Jaynes–Cummings–Hubbard model on the rectangular lattice at filling 1

Each site of the infinite rectangular lattice holds any number of photons a, and one two-level atom with lowering operator σ, so that n = a†a + σ†σ counts excitations. A site has 2 horizontal bonds and 2 vertical bonds.
H = −Σ_horizontal K_ij − 2 Σ_vertical K_ij + Σ u_i, with K_ij = a_i†a_j + h.c. and u = 30σ†σ − 60(a†σ + σ†a).
Bound e, the lowest energy per site at mean density ⟨n⟩ = 1.

Bounds and percentage ranges are rounded outwards (lower ends down, upper ends up), and the tail's coefficients down. Gaps and other percentages come from the printed numbers.

Anderson's bound writes H as a sum of overlapping cluster Hamiltonians h, each at least its lowest level. A chemical potential handles the density: replacing u by v = u + 33n shifts e by 33. Each h conserves N = Σ n, so small N can be diagonalized (levels at or near the minimum are rounded down, to certified floors). For the tail of large N, h is bounded by a sum of one-site floors, since ±K_ij ≤ n_i + n_j, and a tangent to the lower polariton, 15 − √(225 + 3600n), gives u ≥ −2888/91 − (1800/91)n.
A horizontal bond has h = −K₁₂ + (1/6)(v₁ + v₂). On |σ, σ⟩, |a, σ⟩, |a, a⟩, |aσ, 0⟩, |a², 0⟩ (symmetrized) it is [21, −10√2, 0, 0, 0; −10√2, 16, −10√2, −1, 0; 0, −10√2, 11, 0, −2; 0, −1, 0, 16, −10√2; 0, 0, −2, −10√2, 11]. For N = 0…4 the lowest levels are 0, −2.94, −5.082, −4.987, −4.251. For whole n the floor is (219/182)n − 5.2894 ≥ 1.2n − 5.2894 on each end, so h ≥ 1.2N − 10.5788, which is at least −4.5788 from N = 5 on.
A vertical bond has 2 times the h of a horizontal bond.
So e ≥ −33 − 5.082 − 10.164 ≥ −48.246.

For the star of bonds around a site, let h be 0.68u + 25.8n at the centre, plus the mean of 0.13u + 6n − K over its 2 horizontal neighbours, plus the mean of 0.19u + 8.4n − 2K over its 2 vertical neighbours. For N = 0…7 the lowest levels are 0, −6.25, −6.844, −7.198, −7.3375, −7.327, −6.418, −5.315, and none is below −4.068 from there to N = 20. For whole n the floor is 9.3494n − 21.581 ≥ 1.2n − 21.581 on the centre, (17/14)n − 361/175 ≥ 1.2n − 361/175 on each of 2 tips and (601/455)n − 3.015 ≥ 1.2n − 3.015 on each of 2 tips, so h ≥ 1.2N − 31.737, which is at least −6.537 from N = 21 on. The stars add up to H with u replaced by u + 40.2n, so e ≥ −40.2 − 7.3375 ≥ −47.538.

Trial states bound e from above. The best Gutzwiller product of one-site states that was found has probabilities P(0), P(1), … ≈ 0.032, 0.937, 0.031, <0.001, … with |⟨a⟩| = 0.35 and |⟨σ⟩| = 0.19. From its unrounded amplitudes, on-site energy −46.132 and hopping −0.753 give e ≤ −46.885. Products of clusters of 2 sites, holding 1/2 of the vertical bonds, give −47.021. Those of 4 sites, holding 3/4 of the vertical bonds, give −47.105. A pair gas starts from n = 1 everywhere, each site in its lowest state, with energy −46.847. Exciting a bond to the normalized first-order correction to its two sites costs Δ = 22.61, with matrix element τ = 1.399 and 2.797 on horizontal and vertical bonds. Let ψ be the square root of a distribution that excites disjoint bonds with weight y² each, y = 0.058 and 0.12. As ψ ≥ 0 and no off-diagonal element of H is positive, other hops can be dropped, and a bond that is excited with probability w adds at most w(Δ − 2τ/y). The monomer–dimer recursion gives w ≥ 0.003151 and 0.01363. With 1 and 1 bonds per site that adds at most −0.407, so e ≤ −47.254.

In the table, a cluster's bonds first have equal weights within a class, each with its share of its ends. Then each u, n and bond gets its own weight. The chemical potential is optimized for every entry. Sectors up to the listed N are certified one by one, on symmetric states, which hold the lowest level by Perron–Frobenius. An asterisk means that the tail's floor is reached, so a higher N could do better. Gaps from the reweighted bounds to −47.254 are relative to T = 0.787, the size of the retained hopping energy in the pair gas.
clusters | sites | N ≤ | states in the largest sector | e ≥ (equal) | e ≥ (reweighted) | gap | seconds
bonds | 2, 2 | 18 | 37 | −48.246 | −48.246 | 126% | 0.2
pairs of adjacent bonds of one class | 3, 3 | 12 | 301 | −47.890 | −47.819 | 72% | 1
4-rings | 4 | 10 | 695 | −47.750 | −47.750 | 63% | 0.3
stars | 5 | 19 | 48750 | −47.605* | −47.528* | 35% | 38

For the stars, leaving the weights of n or of u unoptimized gives −47.569 or −47.588. With all weights free, also making equivalent sites agree on every P(n) up to n = 4 gives −47.508. Thus −47.508 ≤ e ≤ −47.254, and the Gutzwiller bound is too high by 46% to 80% of T.

With the hopping scaled by s, using reweighted 4-rings:
s | e ≥ | Gutzwiller e ≤
1/4 | −46.901 | −46.846
1/2 | −47.066 | −46.846
3/4 | −47.347 | −46.846
5/4 | −48.274 | −47.243
3/2 | −48.913 | −47.835
2 | −50.470 | −49.397
As e is concave in s, the true hopping energy at s = 1 is at least (−50.47 + 47.254)/1 = −3.216 and at most (−47.254 + 46.901)/0.75 < −0.470.